Thermal correlation of the spin-½ XYZ model on the chain with third neighbours at T = 12

The infinite chain with third neighbours has a site at each integer. Sites that differ by 1 share a bond of type 1, and those that differ by 3 share a bond of type 2. Each site has Pauli matrices X, Y, Z, and H is the sum of XᵢXⱼ − 2 YᵢYⱼ + 3 ZᵢZⱼ over bonds of type 1 and (1/2) XᵢXⱼ − YᵢYⱼ + (3/2) ZᵢZⱼ over bonds of type 2. Bound ⟨Z₁Z₂⟩, where spin 1 is on the site at 0 and spin 2 is on the site at 1, in any equilibrium state at temperature T = 12 that has all of H's symmetries.

Bounds are rounded outwards (lower ones down, upper ones up), unless marked "about". Gaps come from the printed numbers.

In equilibrium no local operator a can lower the free energy, which gives the energy–entropy balance ⟨a†[H,a]⟩/T ≥ ⟨a†a⟩ ln(⟨a†a⟩/⟨aa†⟩). The right side is convex, and so at least its tangent (1 + t)⟨a†a⟩ − c⟨aa†⟩ whenever c ≥ eᵗ.

Let spins 3, 4, 5, 6, 7 and 8 be those at positions −1, 3, −3, 2, 4 and −2. Then [H, X₁] = 4iZ₁Y₂ + 4iZ₁Y₃ + 6iY₁Z₂ + 6iY₁Z₃ + 2iZ₁Y₄ + 2iZ₁Y₅ + 3iY₁Z₄ + 3iY₁Z₅ and [H, Z₁] = −2iY₁X₂ − 2iY₁X₃ − 4iX₁Y₂ − 4iX₁Y₃ − iY₁X₄ − iY₁X₅ − 2iX₁Y₄ − 2iX₁Y₅, and so on. Symmetry, with complex conjugation, reduces the averages needed below to m₁ = ⟨Z₁Z₂⟩, m₂ = ⟨X₁X₂⟩, m₃ = ⟨Y₁Y₂⟩, m₄ = ⟨Y₁Y₄⟩, m₅ = ⟨Z₁Z₄⟩, m₆ = ⟨Y₂Y₃⟩, m₇ = ⟨Y₂Y₅⟩, m₈ = ⟨Z₂Z₃⟩, m₉ = ⟨Z₂Z₅⟩, m₁₀ = ⟨X₁X₄⟩, m₁₁ = ⟨X₂X₃⟩ and m₁₂ = ⟨X₂X₅⟩. Each inequality is scaled to whole numbers.

For a lower bound:
a = X₂ − X₁ − iY₁Z₂ + iZ₁Y₂ has ⟨a†a⟩ = 4 − 4m₁ − 4m₂ − 4m₃, ⟨aa†⟩ = 4 + 4m₁ − 4m₂ + 4m₃ and ⟨a†[H,a]⟩ = 8 − 32m₁ − 16m₂ + 8m₃ + 16m₄ − 24m₅ − 24m₆ − 8m₇ + 36m₈ + 12m₉ − 8m₁₀ + 12m₁₁ + 4m₁₂, and with t = 3/2, c = 9/2 gives 26 + 76m₁ − 28m₂ + 86m₃ + 4m₄ − 6m₅ − 6m₆ − 2m₇ + 9m₈ + 3m₉ − 2m₁₀ + 3m₁₁ + m₁₂ ≥ 0.
a = −iY₂ − X₁Z₂ − iY₁ − Z₁X₂ has ⟨a†a⟩ = 4 − 4m₁ + 4m₂ + 4m₃, ⟨aa†⟩ = 4 + 4m₁ − 4m₂ + 4m₃ and ⟨a†[H,a]⟩ = 16 − 40m₁ + 8m₂ + 32m₃ + 16m₄ − 24m₅ + 24m₆ + 8m₇ + 36m₈ + 12m₉ − 8m₁₀ − 12m₁₁ − 4m₁₂, and with t = 3/2, c = 9/2 gives 28 + 74m₁ − 82m₂ + 32m₃ + 4m₄ − 6m₅ + 6m₆ + 2m₇ + 9m₈ + 3m₉ − 2m₁₀ − 3m₁₁ − m₁₂ ≥ 0.
a = X₂ + X₁ + iY₁Z₂ + iZ₁Y₂ has ⟨a†a⟩ = 4 − 4m₁ + 4m₂ + 4m₃, ⟨aa†⟩ = 4 + 4m₁ + 4m₂ − 4m₃ and ⟨a†[H,a]⟩ = 40 − 64m₁ + 32m₂ + 56m₃ + 16m₄ − 24m₅ + 24m₆ + 8m₇ + 36m₈ + 12m₉ − 8m₁₀ − 12m₁₁ − 4m₁₂, and with t = 2, c = 15/2 gives 64 + 110m₁ + 62m₂ − 112m₃ + 4m₄ − 6m₅ + 6m₆ + 2m₇ + 9m₈ + 3m₉ − 2m₁₀ − 3m₁₁ − m₁₂ ≥ 0.
The positive operator (1 + X₁X₄)(1 − Y₁Y₄) gives 1 − m₄ + m₅ + m₁₀ ≥ 0.
Added with weights 13, 4, 11, 54, these make 1208 + 2494m₁ − 10m₂ + 14m₃ + 58m₄ − 114m₅ + 12m₆ + 4m₇ + 252m₈ + 84m₉ − 2m₁₀ − 6m₁₁ − 2m₁₂ ≥ 0. As no m exceeds 1 in size, m₁ ≥ −883/1247, about −0.708.

For an upper bound:
a = X₁X₂ + Y₁Y₂ has ⟨a†a⟩ = 2 − 2m₁, ⟨aa†⟩ = 2 − 2m₁ and ⟨a†[H,a]⟩ = −24m₁ − 4m₂ + 8m₃ + 8m₄ − 24m₅ + 36m₈ + 12m₉ − 4m₁₀, and with t = 0, c = 1 gives −6m₁ − m₂ + 2m₃ + 2m₄ − 6m₅ + 9m₈ + 3m₉ − m₁₀ ≥ 0.
a = −iY₂ − X₁Z₂ + iY₁ + Z₁X₂ has ⟨a†a⟩ = 4 + 4m₁ + 4m₂ − 4m₃, ⟨aa†⟩ = 4 − 4m₁ − 4m₂ − 4m₃ and ⟨a†[H,a]⟩ = −32 − 56m₁ − 40m₂ + 48m₃ + 16m₄ − 24m₅ − 24m₆ − 8m₇ − 36m₈ − 12m₉ − 8m₁₀ − 12m₁₁ − 4m₁₂, and with t = 1/4, c = 9/7 gives −53 − 311m₁ − 283m₂ + 81m₃ + 28m₄ − 42m₅ − 42m₆ − 14m₇ − 63m₈ − 21m₉ − 14m₁₀ − 21m₁₁ − 7m₁₂ ≥ 0.
a = −iY₂ + X₁Z₂ − iY₁ + Z₁X₂ has ⟨a†a⟩ = 4 + 4m₁ − 4m₂ + 4m₃, ⟨aa†⟩ = 4 − 4m₁ + 4m₂ + 4m₃ and ⟨a†[H,a]⟩ = −16 − 40m₁ + 8m₂ + 16m₄ − 24m₅ + 24m₆ + 8m₇ − 36m₈ − 12m₉ − 8m₁₀ + 12m₁₁ + 4m₁₂, and with t = 1/2, c = 5/3 gives −2 − 48m₁ + 40m₂ + 2m₃ + 4m₄ − 6m₅ + 6m₆ + 2m₇ − 9m₈ − 3m₉ − 2m₁₀ + 3m₁₁ + m₁₂ ≥ 0.
a = X₂ − X₁ + iY₁Z₂ − iZ₁Y₂ has ⟨a†a⟩ = 4 + 4m₁ − 4m₂ + 4m₃, ⟨aa†⟩ = 4 − 4m₁ − 4m₂ − 4m₃ and ⟨a†[H,a]⟩ = −8 − 32m₁ + 8m₃ + 16m₄ − 24m₅ + 24m₆ + 8m₇ − 36m₈ − 12m₉ − 8m₁₀ + 12m₁₁ + 4m₁₂, and with t = 1, c = 11/4 gives 7 − 65m₁ − 9m₂ − 55m₃ + 4m₄ − 6m₅ + 6m₆ + 2m₇ − 9m₈ − 3m₉ − 2m₁₀ + 3m₁₁ + m₁₂ ≥ 0.
The positive operator (1 + X₁X₄)(1 − Y₁Y₄) gives 1 − m₄ + m₅ + m₁₀ ≥ 0.
Added with weights 35, 2, 16, 5, 104, these make 1 − 1925m₁ − 6m₂ − 11m₃ + 106m₄ − 316m₅ + 42m₆ + 14m₇ − m₁₀ + 21m₁₁ + 7m₁₂ ≥ 0. As no m exceeds 1 in size, m₁ ≤ 3/11, about 0.273.

Imposing this for every a on k connected sites, at 12 equally spaced t up to ±1.1, with stationarity and positive density matrices on k + 1 sites, is a semidefinite program. Gaps are relative to the size of a 14-site cluster's uncertified −0.25.
k | shapes of k sites | unknown averages | m₁ ≥ | m₁ ≤ | gap | time
1 | 1 | 6 | −1.000 | 0.935 | 774% | 0.2 s
2 | 2 | 15 | −0.572 | −0.013 | 224% | 0.2 s
3 | 4 | 219 | −0.443 | −0.107 | 134% | 6 s

At k = 3, the range is [−1.000, 1.000] without the balance inequalities, [−0.995, −0.089] with only the negative t, [−0.444, −0.093] with only the positive t, and [−0.466, −0.102] with four t up to ±0.9. Leaving out stationarity changes neither end by as much as 0.001. At other temperatures, with the t spaced to suit, it is [−0.072, −0.053] at T = 48, [−0.169, −0.086] at T = 24, [−0.843, −0.079] at T = 6 and [−0.982, −0.022] at T = 3.